Choosing moments to bound the energy of a 12-site piece of the triangular lattice in the Hubbard model

The sites, with one orbital each, lie on a triangular grid:

               1
     2   3   4
   5       6   7   8
 9  10  11      12

The 16 nearest-neighbour bonds are 2–3–4, 6–7–8, 9–10–11, 1–4, 2–5, 3–6, 4–6, 4–7, 5–9, 5–10, 6–11, 7–12 and 8–12. The Hamiltonian is H = −t Σ hᵢⱼ + U Σ nᵢ↑nᵢ↓, where hᵢⱼ = Σσ (c†ᵢσ cⱼσ + h.c.) hops along a bond. Here t = 1 and U = 3, so energies are in units of t.

E₀ is the lowest energy of this finite lattice model with six electrons. Which of nine families of constraints raise a lower bound on it most?

Bounds are rounded outwards (lower ones down, upper ones up). Unless stated otherwise, gaps and percentages come from the printed numbers.

The one-electron levels are −3.074, −2.300, −1.642, −1, −0.569, 0.217, 0.706, 1, 1.162, 1.504, 1.784 and 2.213, so six free electrons close a shell below a gap of 0.642, at a total of −14.03. With the interaction, the best determinant found, which breaks spin symmetry with |n↑ − n↓| up to 0.19, gives E₀ ≤ −11.4931, and a Lanczos vector of spin 0 over 48,400 determinants gives E₀ ≤ −12.1440. Their difference, 0.6509, serves as the correlation energy.

A ground state makes the matrix ⟨A†B⟩ positive semidefinite for A, B in any list of operators, and has ⟨A†(Σnᵢ − 6)⟩ = 0, so the least ⟨H⟩ under these conditions is a lower bound. The first list has 1, cᵢσ, nᵢ, nᵢ↑nᵢ↓, cᵢ↑cᵢ↓, the spins Sᵢ and their adjoints. Averaging over spin rotations and the symmetry (8↔12) leaves 413 unknown moments, and the bound is −14.0335, which up to rounding is no better than dropping the interaction. No state has the optimal moments found. They make site 7 empty, single and double with probabilities p₀ = 0.291, p₁ = 0.709 and p₂ = 0.000, for which Cauchy–Schwarz limits √(⟨h₄₇⟩² + ⟨h₆₇⟩² + ⟨h₇₈⟩² + ⟨h₇,₁₂⟩²) to √(8p₁)(√p₀ + √p₂) = 1.28, yet they have √(0.613² + 0.632² + 1.184² + 1.184²) = 1.89.

At site 3 the equations of motion are
  [c₃↑, H] = −c₂↑ − c₄↑ − c₆↑ + 3n₃↓c₃↑,
  [n₃↓c₃↑, H] = 3n₃↓c₃↑ − (n₃↓c₂↑ − S⁻₃c₂↓ + c†₂↓c₃↑c₃↓) − (n₃↓c₄↑ − S⁻₃c₄↓ + c†₄↓c₃↑c₃↓) − (n₃↓c₆↑ − S⁻₃c₆↓ + c†₆↓c₃↑c₃↓).
They suggest some of these nine candidates, each taken together with adjoints, spin-rotated images and i ↔ j:
- Hubbard operators: nᵢ↓cᵢ↑ on the 12 sites
- bond hops: c†ᵢσ cⱼσ′ on the 16 bonds
- spin-dressed electrons: Sᶻᵢcⱼ↑ + S⁻ᵢcⱼ↓ on the 16 bonds
- pair-dressed holes: c†ⱼ↓cᵢ↑cᵢ↓ on the 16 bonds
- electron triples: cᵢ↑cᵢ↓cⱼ↑ on the 16 bonds
- assisted hops: Σσ (nᵢ,−σ − ½)c†ᵢσ cⱼσ on the 16 bonds
- distant spin dressings: Sᶻᵢcₖ↑ + S⁻ᵢcₖ↓ on the 19 pairs i, k two bonds apart
- distant charge dressings: nᵢcₖ↑ on the 19 pairs i, k two bonds apart
- three-site density matrices: ρ ⪰ 0 on the 24 connected triples

Each round tries every candidate left. The table gives the share of the remaining gap that it closes, and the best is kept. A row ends when its family is kept, and too large means over 3500 moments. We stop after four rounds. Figures for sets whose bounds aren't printed use unrounded values.

candidate | round 1 | round 2 | round 3 | round 4
Hubbard operators | 68% | 53%
bond hops | 65% | 28% | 23% | 3%
spin-dressed electrons | 0% | 38% | 69%
pair-dressed holes | 60% | 50% | 28% | too large
electron triples | 0% | 0.2% | <0.1% | 0.5%
assisted hops | 39% | 27% | 26% | too large
distant spin dressings | 0% | 6% | 33% | too large
distant charge dressings | 0% | 3% | 10% | too large
three-site density matrices | 71%

round | added | moments | largest block | seconds for the kept set | E₀ ≥ | gap/correlation energy
1 | three-site density matrices | 1978 | 22 | 5.2 | −12.6944 | 85%
2 | Hubbard operators | 2050 | 22 | 6.2 | −12.4006 | 39%
3 | spin-dressed electrons | 2674 | 51 | 11 | −12.2241 | 12%
4 | bond hops | 3224 | 51 | 15 | −12.2213 | 12%

The spin-dressed electrons work together with the three-site density matrices: they raise the bound by under 0.001 in round 1, but by 0.210 in round 2. Once the three-site density matrices are in, the gain from Hubbard operators falls from 1.279 to 0.2938. Leaving one family out of the final set multiplies its gap by 1.83 (three-site density matrices), 2.9 (Hubbard operators), 2.6 (spin-dressed electrons) and 1.04 (bond hops).

Here are some uncertified moments of the optima found, beside the symmetry-averaged trial state's.

moment | round 1 | round 2 | round 4 | trial state
⟨n₁⟩ | 0.188 | 0.153 | 0.168 | 0.173
⟨n₂⟩ | 0.410 | 0.394 | 0.363 | 0.311
⟨n₃⟩ | 0.570 | 0.562 | 0.560 | 0.554
⟨n₄⟩ | 0.591 | 0.563 | 0.580 | 0.589
⟨n₅⟩ | 0.593 | 0.595 | 0.590 | 0.589
⟨n₁↑n₁↓⟩ | 0.000 | 0.001 | 0.001 | 0.002
⟨n₂↑n₂↓⟩ | 0.0003 | 0.004 | 0.006 | 0.007
⟨n₃↑n₃↓⟩ | 0.013 | 0.018 | 0.034 | 0.039
⟨n₄↑n₄↓⟩ | 0.027 | 0.039 | 0.047 | 0.052
⟨n₅↑n₅↓⟩ | 0.034 | 0.038 | 0.043 | 0.046
⟨h₁₄⟩ | 0.621 | 0.548 | 0.575 | 0.587
⟨h₂₃⟩ | 0.728 | 0.701 | 0.665 | 0.604
⟨h₂₅⟩ | 0.716 | 0.694 | 0.608 | 0.549
⟨h₃₄⟩ | 0.937 | 0.937 | 0.952 | 0.976
⟨h₃₆⟩ | 0.841 | 0.806 | 0.851 | 0.900
⟨S₁·S₄⟩ | −0.012 | −0.007 | −0.023 | −0.029
⟨S₂·S₃⟩ | −0.003 | −0.005 | −0.027 | −0.028
⟨S₂·S₅⟩ | −0.005 | 0.002 | −0.029 | −0.025
⟨S₃·S₄⟩ | −0.104 | −0.084 | −0.117 | −0.124

The mean occupations per one-electron orbital, each rounded on its own, are:

level | round 1 | round 2 | round 4 | trial state
−3.074 | 1.986 | 1.956 | 1.953 | 1.951
−2.300 | 1.966 | 1.903 | 1.918 | 1.929
−1.642 | 1.563 | 1.649 | 1.770 | 1.886
−1.000 | 0.286 | 0.360 | 0.202 | 0.061
−0.569 | 0.108 | 0.040 | 0.031 | 0.029
0.217 | 0.008 | 0.014 | 0.020 | 0.022
0.706 | 0.010 | 0.011 | 0.023 | 0.025
1.000 | 0.021 | 0.028 | 0.027 | 0.034
1.162 | 0.012 | 0.013 | 0.018 | 0.019
1.504 | 0.005 | 0.011 | 0.015 | 0.017
1.784 | 0.028 | 0.005 | 0.013 | 0.014
2.213 | 0.007 | 0.008 | 0.010 | 0.012

With the multipliers checked in interval arithmetic, the families kept give −12.2213 ≤ E₀ ≤ −12.1440. For other values of U, here is the bracket with the first list and Hubbard operators, and the share of it that one more family closes. Families that would need 1800 moments or more in the original model are left out.

U | −8 | −2 | 1 | 2 | 4 | 8 | 16
E₀ ≤ | −28.222 | −16.218 | −13.252 | −12.634 | −11.753 | −10.802 | −10.068
E₀ ≥ | −28.993 | −16.502 | −13.359 | −12.984 | −12.604 | −12.325 | −12.151
bond hops | 1% | 17% | 25% | 35% | 36% | 37% | 37%
spin-dressed electrons | 23% | 58% | 78% | 76% | 71% | 69% | 68%
pair-dressed holes | 23% | 29% | 44% | 38% | 28% | 17% | 10%
electron triples | 0% | 0% | 0% | 0% | 0% | 0% | 0%
distant spin dressings | 6% | 21% | 51% | 43% | 28% | 15% | 9%
distant charge dressings | 11% | 17% | 31% | 22% | 12% | 6% | 4%